The scattering parameter of the finite-range potential r²(1 − r³) in two dimensions, |m| = 1, bounded by its Born series

In the continuum in two dimensions, H = −∇² + g v(r) (ħ = 1, mass ½), with v(r) = r²(1 − r³) for r < 1 and v = 0 beyond. At zero energy and |m| = 1 the radial function R approaches r − a/r. How tightly do N Born terms confine a at g = 300 and g = −14, and what changes with |m| = 2?

Bounds are rounded outwards (lower ones down, upper ones up), as is the limit on the eigenvalues x, but coefficients in formulas go to the nearest. Percentages, except shares of μ, come from the printed numbers.

Expand R/r = Σ(−g)ⁿfₙ from the free solution f₀ = 1. Later orders are bounded and solve −fₙ₊₁″ − 3fₙ₊₁′/r = v fₙ with fₙ₊₁′(1) = −2fₙ₊₁(1). Then a = m₀g − m₁g² + m₂g³ − …, with mₙ = fₙ₊₁(1).

v f₀ = r² − r⁵
f₁ = 3/56 − r⁴/24 + r⁷/63
m₀ = 1/36 ≈ 0.02777778
v f₁ = 3r²/56 − 3r⁵/56 − r⁶/24 + 29r⁹/504 − r¹²/63
f₂ = 479/206976 − r⁴/448 + r⁷/1176 + r⁸/1920 − 29r¹¹/72072 + r¹⁴/14112
m₁ = 7/6240 ≈ 0.001121795
m₂ = 28529/614839680, m₃ ≈ 1.924442×10⁻⁶, m₄ ≈ 7.984225×10⁻⁸, m₅ ≈ 3.312685×10⁻⁹, m₆ ≈ 1.374454×10⁻¹⁰

These are moments of a positive measure μ on the eigenvalues x of the Birman–Schwinger kernel K = √v (−∇²)⁻¹ √v, and a = ∫ g dμ/(1 + gx). Here Tr K = 3/56 ≈ 0.053571, which exceeds each x, so 0 < x < 1/18.6. For g > −18.6, Jensen's inequality for dμ shows that (g/36)/(1 + 21g/520) is below a for repulsion and above it for attraction. For x dμ it gives a ≤ g/36 − (7g²/6240)/(1 + 28529g/689724). For (1 − 18.6x)dμ, whose mean is (m₁ − 18.6m₂)/(m₀ − 18.6m₁) ≈ 0.0374316, it gives a ≥ 0.0227551g/(1 + 0.0374316g) + 0.00502266g/(1 + 5g/93). With m₀m₂ − m₁² ≈ 3.0485×10⁻⁸, m₀m₃ − m₁m₂ ≈ 1.4046×10⁻⁹ and m₁m₃ − m₂² ≈ 5.8026×10⁻¹², the two-point Gauss rule sharpens the first formula to (g/36 + 0.000158098g²)/(1 + 0.0460761g + 0.000190342g²). Decimals are shown rounded, while these formulas, the Born sums and the bounds use unrounded ones. The tables use such rules for N moments, fixing nodes at the ends of the range as needed (Radau, Lobatto), and gaps are relative to a as found by direct integration.

At g = 300 the series diverges, its radius being below m₀/m₁ ≈ 24.76:
N | Born sum | lower | upper | gap
1 | 8.333 | 0.486 | 8.34 | 1100%
2 | −92.63 | 0.635 | 2.44 | 254%
3 | 1160 | 0.646 | 0.804 | 22%
4 | −14430 | 0.7060 | 0.791 | 12%
5 | 179600 | 0.7065 | 0.7136 | 1.0%
6 | −2235000 | 0.71123 | 0.7134 | 0.31%
7 | 2.782×10⁷ | 0.71124 | 0.711419 | 0.025%
Direct integration (uncertified) gives 0.711387, so the upper bound has 94% of the slack at N = 4. The hard sphere's a ≤ 1 beats the upper bound up to N = 2.

At g = −14 the sector has no bound state, since 14 < 18.6:
N | Born sum | lower | upper | gap
1 | −0.3889 | −1.573 | −0.388 | 130%
2 | −0.6088 | −1.278 | −0.894 | 42%
3 | −0.7361 | −0.954 | −0.9112 | 4.7%
4 | −0.8100 | −0.9158 | −0.912453 | 0.37%
5 | −0.8530 | −0.912502 | −0.91246559 | 0.0040%
Direct integration (uncertified) gives −0.91246587, so the four-term sum misses by 11% and the Gauss rule by 0.0014%.

With |m| = 2, R approaches r² − a/r², R/r² = Σ(−g)ⁿfₙ, f₀ = 1 and −fₙ₊₁″ − 5fₙ₊₁′/r = v fₙ with fₙ₊₁′(1) = −4fₙ₊₁(1):
v f₀ = r² − r⁵
f₁ = 3/112 − r⁴/32 + r⁷/77
m₀ = 3/352 ≈ 0.008522727
v f₁ = 3r²/112 − 3r⁵/112 − r⁶/32 + 109r⁹/2464 − r¹²/77
f₂ = 3123/6071296 − 3r⁴/3584 + 3r⁷/8624 + r⁸/3072 − 109r¹¹/406560 + r¹⁴/19404
m₁ = 17/126720 ≈ 0.0001341540
m₂ ≈ 2.254882×10⁻⁶, m₃ ≈ 3.836225×10⁻⁸
Now Tr K = 3/112 ≈ 0.026786 and Tr K² = 135/433664 ≈ 0.00031130, so 0 < x < 1/56. For g > −56, 0.00179383g/(1 + 0.00780182g) + 0.00672890g/(1 + g/56) ≤ a ≤ 3g/352 − (17g²/126720)/(1 + 0.0168082g). At g = 300 that is 0.478 ≤ a ≤ 0.559, around the integrated 0.5087, a gap of 16% instead of 22%. The Gauss rule (3g/352 + 0.0000365838g²)/(1 + 0.0200332g + 0.0000507651g²) gives a ≥ 0.5051. Numerically, the largest x is 1/58.58 instead of 1/24.10, and its share of μ 90% instead of 97%.